Effective mass along ∇x from the ground state's density, in a tetragonal lattice with space group P4₂/n

In the infinite continuum, H = −∇² + (∇²√ρ)/√ρ has ground state √ρ, where

ρ = 1 − 0.8 C₁ + 0.2 C₂
C₁ = cos x cos y cos z
C₂ = sin(2x + y) sin z + sin(x − 2y) sin z

The coordinates are the phases of the reciprocal basis vectors, in which ∇² = ∂x² + ∂y² + 1.5∂z². For small k along ∇x the lowest band is φ|k|². Bound φ = m/m*, which is also a mean-field condensate's superfluid fraction at this density.

Bounds and percentage ranges are rounded outwards (lower limits down, upper ones up). Percentages come from the printed numbers.

For periodic u, the state √ρ exp(iκ(x + u)) has energy κ²J, where J = ⟨ρ|∇(x + u)|²⟩ is a mean over the cell. The best u is exact to order κ², so φ = min J. Subdividing the cell proves 0.19 ≤ ρ ≤ 1.81, so φ ≥ 0.19. By Cauchy–Schwarz, any conserved current also gives a lower bound. A uniform one gives φ ≥ 1/⟨1/ρ⟩ ≥ 0.86, and straight streamlines (Leggett) the mean of each line's harmonic mean, φ ≥ 0.88. At fixed x, ρ averages to 1, so no u(x) improves on φ ≤ 1.

Any u has a residual r = ∇·ρ∇(x + u), and correcting it would lower J by exactly ⟨r (−∇·ρ∇)⁻¹ r⟩. Replacing ρ there by its extremes puts the minimum between J − R/0.19 and J − R/1.81, where R = ⟨r (−∇²)⁻¹ r⟩. These 28 waves are needed, with −∇²f = tf:

wave | t | mean square
f₁ = sin(x + y) cos z | 3.5 | 1/4
f₂ = sin(x − y) cos z | 3.5 | 1/4
f₃ = cos(2x + y) sin z | 6.5 | 1/4
f₄ = cos(x − 2y) sin z | 6.5 | 1/4
f₅ = sin 2x | 4 | 1/2
f₆ = sin 2y | 4 | 1/2
f₇ = cos x sin 2z | 7 | 1/4
f₈ = cos y sin 2z | 7 | 1/4
f₉ = sin(2x + 2y) | 8 | 1/2
f₁₀ = sin(2x − 2y) | 8 | 1/2
f₁₁ = sin(3x − y) | 10 | 1/2
f₁₂ = sin 2x cos 2z | 10 | 1/4
f₁₃ = sin(x + 3y) | 10 | 1/2
f₁₄ = sin 2y cos 2z | 10 | 1/4
f₁₅ = cos(2x − y) sin 2z | 11 | 1/4
f₁₆ = cos(x + 2y) sin 2z | 11 | 1/4
f₁₇ = sin(2x + 2y) cos 2z | 14 | 1/4
f₁₈ = sin(2x − 2y) cos 2z | 14 | 1/4
f₁₉ = cos 3x sin 2z | 15 | 1/4
f₂₀ = cos 3y sin 2z | 15 | 1/4
f₂₁ = sin(3x − y) cos 2z | 16 | 1/4
f₂₂ = sin(x + 3y) cos 2z | 16 | 1/4
f₂₃ = cos(3x + 2y) sin 2z | 19 | 1/4
f₂₄ = cos(2x − 3y) sin 2z | 19 | 1/4
f₂₅ = sin(4x + 2y) | 20 | 1/2
f₂₆ = sin(2x − 4y) | 20 | 1/2
f₂₇ = sin(4x + 2y) cos 2z | 26 | 1/4
f₂₈ = sin(2x − 4y) cos 2z | 26 | 1/4

∇x·∇C₁ = −0.5 f₁ − 0.5 f₂ and ∇x·∇C₂ = 2 f₃ + f₄. So u = 0 has r = 0.4 f₁ + 0.4 f₂ + 0.4 f₃ + 0.2 f₄ and R = 0.4²×(1/4)/3.5 + 0.4²×(1/4)/3.5 + 0.4²×(1/4)/6.5 + 0.2²×(1/4)/6.5 ≈ 0.03055, giving 0.839 ≤ φ ≤ 0.984, which gains nothing from below. Next vary u in f₁, f₂, f₃ and f₄.

−∇·(C₁∇f₁) = (1/4) f₅ + (1/4) f₆ + (1/2) f₉ + (5/8) f₁₂ + (5/8) f₁₄ + (7/8) f₁₇
−∇·(C₂∇f₁) = (1/2) f₇ − f₁₅ + (3/2) f₂₀ − 2 f₂₃
−∇·(C₁∇f₂) = (1/4) f₅ − (1/4) f₆ + (1/2) f₁₀ + (5/8) f₁₂ − (5/8) f₁₄ + (7/8) f₁₈
−∇·(C₂∇f₂) = (1/2) f₈ + f₁₆ − (3/2) f₁₉ − 2 f₂₄
−∇·(C₁∇f₃) = (5/8) f₇ + (7/8) f₁₆ + (9/8) f₁₉ + (11/8) f₂₃
−∇·(C₂∇f₃) = (5/4) f₁₁ − (5/4) f₁₃ − 2 f₂₁ + 2 f₂₂ + (5/2) f₂₅ − (13/4) f₂₇
−∇·(C₁∇f₄) = (5/8) f₈ + (7/8) f₁₅ + (9/8) f₂₀ + (11/8) f₂₄
−∇·(C₂∇f₄) = (5/4) f₁₁ + (5/4) f₁₃ − 2 f₂₁ − 2 f₂₂ + (5/2) f₂₆ − (13/4) f₂₈

With coefficients c₁, c₂, c₃ and c₄, J = 1 − 0.2 c₁ − 0.2 c₂ − 0.2 c₃ − 0.1 c₄ + 0.875 c₁² + 0.875 c₂² + 1.625 c₃² + 1.625 c₄². Near its minimum, u = 0.11 f₁ + 0.11 f₂ + 0.06 f₃ + 0.03 f₄ has J ≈ 0.96949 and
r = 0.015 f₁ + 0.015 f₂ + 0.01 f₃ + 0.005 f₄ + 0.044 f₅ + 0.019 f₇ + 0.004 f₈ + 0.044 f₉ + 0.044 f₁₀ − 0.0225 f₁₁ + 0.11 f₁₂ + 0.0075 f₁₃ + 0.043 f₁₅ + 0.02 f₁₆ + 0.077 f₁₇ + 0.077 f₁₈ + 0.087 f₁₉ − 0.006 f₂₀ + 0.036 f₂₁ − 0.012 f₂₂ + 0.11 f₂₃ + 0.077 f₂₄ − 0.03 f₂₅ − 0.015 f₂₆ + 0.039 f₂₇ + 0.0195 f₂₈.
Then R ≈ 0.00156 (its largest parts being 19% from f₁₂, 16% from f₅ and 10% from f₂₃), so 0.9612 ≤ φ ≤ 0.9687. The best u has the symmetry of ∇x·∇ρ, and all such waves up to a cutoff give:

symmetrized waves in u | J ≤ | φ ≥ | φ ≤ | width/(1 − φ) | time
14 with t ≤ 6.5 | 0.9692 | 0.9617 | 0.9685 | 21% | 1 ms
34 with t ≤ 11 | 0.9685 | 0.9642 | 0.9681 | 12% | 4 ms
76 with t ≤ 19.5 | 0.96762 | 0.96688 | 0.96755 | 2.1% | 5 ms
174 with t ≤ 34 | 0.96747 | 0.96733 | 0.96745 | 0.37% | 5 ms
382 with t ≤ 58 | 0.967430 | 0.967413 | 0.967428 | 0.046% | 29 ms

So 1.033668 ≤ m*/m ≤ 1.033685. Second order in ρ − 1 gives 1 − 0.03055, which is provably too high, by 6.2% to 6.3% of 1 − φ. Along ∇z, φ lies in [0.9576, 0.9577], so that direction is heavier.

Changing the modulation gives:

ρ | second order | certified φ
1 − 0.4 C₁ + 0.1 C₂ | 0.9924 | [0.9922, 0.9923]
1 + 0.2 C₂ | 0.9923 | [0.9922, 0.9923]
1 − 0.8 C₁ | 0.9771 | [0.9758, 0.9759]